He⁺ in a hard sphere with a trigonal field

In atomic units and without spin, H = ½p² − 2/r + 20(x³ − 3xy²) in the continuum ball r < 1, with ψ = 0 at its wall. Enclose E, the lowest level with L_z ≡ 0 mod 3, odd parity in y and odd parity in z. Levels are counted within that sector.

Bounds are rounded outwards (lower ones and floors down, upper ones up). Gaps come from the printed numbers.

Split off U = 20(x³ − 3xy²), which is at least −20 in the ball. The rest separates, and local energies bound its first levels:
level | orbital (m) | at least | with U = −20
1 | 5g (3) | 30.58 | 10.58
2 | 7i (3) | 52.55 | 32.55
3 | 6g (3) | 65.00 | 45.00
4 | 8k (6) | 65.30 | 45.30
5 | 9l (3) | 79.21 | 59.21

Try f = r⁴(1 − r)Y(4, 3), where Y(ℓ, m) are normalized spherical harmonics with Condon–Shortley signs, taken real and going as sin mφ.
  (x³ − 3xy²)Y(4, 3) = r³[−(4√143/143)Y(7, 6)], and ⟨r³⟩ = 143/280.
With ⟨½p²⟩ = 39 and ⟨1/r⟩ = 13/10, E ≤ 39 − 2.6 ≤ 36.40, and the variance is 887.9. Temple's bound E ≥ ⟨H⟩ − variance/(ρ − ⟨H⟩) needs a floor ρ under level 2 but above ⟨H⟩, and 32.55 is too low.

To raise it, replace U by sU − 20(1 − s), so that every level rises with s. A floor ρ for one level then stays valid at larger s. There, each negative root of (H − ρ)v = μ(H − ρ)²v in a basis gives a floor ρ + 1/μ for one of the levels below (Lehmann). With 123 polynomials, and each s chosen beforehand from their Ritz values:
s | floor used | new floors, from level 1 | seconds, given the matrices
0.6 | 59.21 for level 5 | 22.50, 44.43, 56.14, 58.16 | 0.007
0.65 | 58.16 for level 4 | 23.48, 45.40, 57.06 | 0.007
1 | 57.06 for level 3 | 30.35, 52.20 | 0.007
With ρ = 52.20 as the floor for level 2, the single function f gives E ≥ 36.400 − 887.9/15.8 ≥ −20.

Lehmann's lower bound is Temple's for the best mixture. Here it and Ritz's upper bound use polynomials in r, x, y and z that vanish at the wall, and Δ ≈ 21.8 is the distance to level 2.
degree | functions | Lehmann from 32.55 | Lehmann from 52.20 | Ritz | gap/Δ | seconds, given the matrices
5 | 1 | no bound | −20 | 37 | 2.6 | 0.004
6 | 2 | 20.8 | 29.90 | 30.65 | 0.034 | 0.004
7 | 4 | 25.6 | 30.16 | 30.61 | 0.021 | 0.004
8 | 7 | 27.2 | 30.23 | 30.45 | 0.010 | 0.005
9 | 11 | 30.04 | 30.335 | 30.359 | 0.0011 | 0.005
11 | 23 | 30.316 | 30.3519 | 30.3547 | 1.3e-4 | 0.006
13 | 41 | 30.35389 | 30.354065 | 30.354084 | 8.7e-7 | 0.006

The best function has ⟨x³ − 3xy²⟩ ≈ −0.0234 (f has 0), and its largest weights are 0.99329 on Y(4, 3), 0.00665 on Y(7, 6), 4.2e-5 on Y(6, 3), 1.7e-5 on Y(10, 9) and 8.0e-7 on Y(8, 3) (uncertified).

Scaling the applied field:
factor | steps in s | level 2's floor before | after | lower | upper
0.1 | 0 | 50.55 | 50.55 | 30.5843 | 30.5844
0.3 | 1 | 46.55 | 52.52 | 30.5658 | 30.5659
0.7 | 1 | 38.55 | 50.33 | 30.4730 | 30.4731
1 | 3 | 32.55 | 52.20 | 30.3540 | 30.3541
1.3 | 3 | 26.55 | 50.71 | 30.1917 | 30.1919